The first gap of a non-separable three-dimensional optical lattice, without searching the zone

An atom in the infinite continuum has H = −(∂x² + ∂y² + ∂z²) + V, of period 2π in each coordinate, with

V = −1.5 C₁ − 2 C₂ − 2.5 C₃ − 0.2 C₄ − C₅ − 0.5 C₆ + 0.2 C₇
C₁ = cos x
C₂ = cos y
C₃ = cos z
C₄ = cos x cos z
C₅ = cos x cos y cos z
C₆ = cos x cos 2z
C₇ = cos 2x cos 2z

All quantities are dimensionless, and Eₙ(k) is the nth Bloch level. Bound Δ = min E₂(k) − max E₁(k).

Bounds are rounded outwards (lower ones down, upper ones up). Percentages and bounds on Δ come from the printed numbers.

First compare with separable potentials. For factors in [−1, 1], a product falls short of 1 by at most the sum of their shortfalls, and is at most the mean of their squares. Both bounds are exact at the origin:

−1 + cos x + cos z ≤ C₄ ≤ 1/2 + (1/4) cos 2x + (1/4) cos 2z
−2 + cos x + cos y + cos z ≤ C₅ ≤ 1/2 + (1/6) cos 2x + (1/6) cos 2y + (1/6) cos 2z
−1 + cos x + cos 2z ≤ C₆ ≤ 1/2 + (1/4) cos 2x + (1/4) cos 4z
−1 + cos 2x + cos 2z ≤ C₇ ≤ 1/2 + (1/4) cos 4x + (1/4) cos 4z
V ≥ V₋ = −1.05 − 1.5 cos x − (17/120) cos 2x − 2 cos y − (1/6) cos 2y − 2.5 cos z − (1/60) cos 2z − 0.125 cos 4z
V ≤ V₊ = 2.8 − 3.2 cos x + 0.05 cos 4x − 3 cos y − 3.7 cos z − 0.5 cos 2z + 0.05 cos 4z

Their bands are sums of one-dimensional bands, whose edges are periodic or antiperiodic levels. Leaving out the constants:

axis | V₋: band 1 starts above | V₋: band 2 starts above | V₊: band 1 ends below
x | −0.748 | 0.676 | −1.999
y | −1.127 | 0.639 | −1.840
z | −1.460 | 0.482 | −2.639

So E₁ ≤ 2.8 − 1.999 − 1.84 − 2.639 = −3.678 and, exciting along x, E₂ ≥ −1.05 + 0.676 − 1.127 − 1.46 = −2.961. That proves Δ ≥ 0.717.

Next put walls at x, y, z = ±π. Every Bloch state is allowed by free (Neumann) walls, and every state within hard (Dirichlet) walls obeys any Bloch condition. So at all k, E₂ is at least the second free level N₂, and E₁ at most the first hard level D₁. The box's states separate by parity. Term by term V ≥ −(1.5×1 + 2×1 + 2.5×1 + 0.2×1 + 1×1 + 0.5×1 + 0.2×1) = −7.9, and subdividing the cell proves V ≥ v = −7.51.

The factor cosⁿ(x/2) vanishes on the walls, and has ⟨−∂x²⟩ = n²/(8n − 4) and ⟨cos hx⟩ = n!²/[(n − h)!(n + h)!]. The product with n = 3, 4 and 5 has kinetic energy 9/20 + 4/7 + 25/36, and ⟨C₁⟩ = 3/4, ⟨C₂⟩ = 4/5, ⟨C₃⟩ = 5/6, ⟨C₄⟩ = 5/8, ⟨C₅⟩ = 1/2, ⟨C₆⟩ = 5/14 and ⟨C₇⟩ = 1/7. So D₁ ≤ −3.867, which with the bound from V₋ gives Δ ≥ 0.906.

N₂ is the least of the second all-even free level and the other parities' lowest ones.

In large bases of sines and cosines, Ritz's method and a Schur complement, with V ≥ −7.51 on the omitted functions, give:

walls | first function | its energy | lowest level | second level
free | 1 | 0 | [−3.926, −3.925] | [−0.758, −0.757]
free | sin(z/2) | 1.5 | [−1.455, −1.454] | –
free | sin(y/2) | 1.25 | [−1.958, −1.957] | –
free | sin(x/2) | 1 | [−2.08260, −2.08259] | –
free | sin(y/2) sin(z/2) | 2.75 | [0.340, 0.341] | –
free | sin(x/2) sin(z/2) | 2.45 | [0.020, 0.021] | –
free | sin(x/2) sin(y/2) | 2.25 | [−0.338, −0.337] | –
free | sin(x/2) sin(y/2) sin(z/2) | 3.825 | [1.684, 1.685] | –
hard | cos(x/2) cos(y/2) cos(z/2) | −2.425 | [−3.91993, −3.91992] | –

So N₂ ≥ −2.08260, from the sin(x/2) level, D₁ ≤ −3.91992, and Δ ≥ 1.83732. Conversely, E₂ ≤ −2.08259 at k = (1/2, 0, 0) and E₁ ≥ −3.91993 at (1/2, 1/2, 1/2), so Δ ≤ 1.83734. Reflected in the walls, a box's states are Bloch states, and here the walls lose nothing within the precision. Smaller bases, with at least one function for each level, fall short of that upper bound on Δ as follows.

kinetic energy up to | free functions | N₂ ≥ | D₁ ≤ | Δ ≥ | relative shortfall | time
1 | 11 | −6.92 | −2.42 | −4.50 | 345% | 31 ms
2.5 | 35 | −5.27 | −2.42 | −2.85 | 255% | 93 ms
5 | 78 | −3.30 | −3.78 | 0.48 | 74% | 39 ms
10 | 184 | −2.117 | −3.909 | 1.792 | 2.5% | 48 ms
20 | 471 | −2.08263 | −3.91982 | 1.83719 | 0.0082% | 78 ms

Moving one pair of walls to 0 and 2π gives N₂ ≥ −3.923 and D₁ ≤ −2.076 for x; N₂ ≥ −3.924 and D₁ ≤ −1.95 for y; N₂ ≥ −3.925 and D₁ ≤ −1.441 for z. Each of these fails to separate the bands.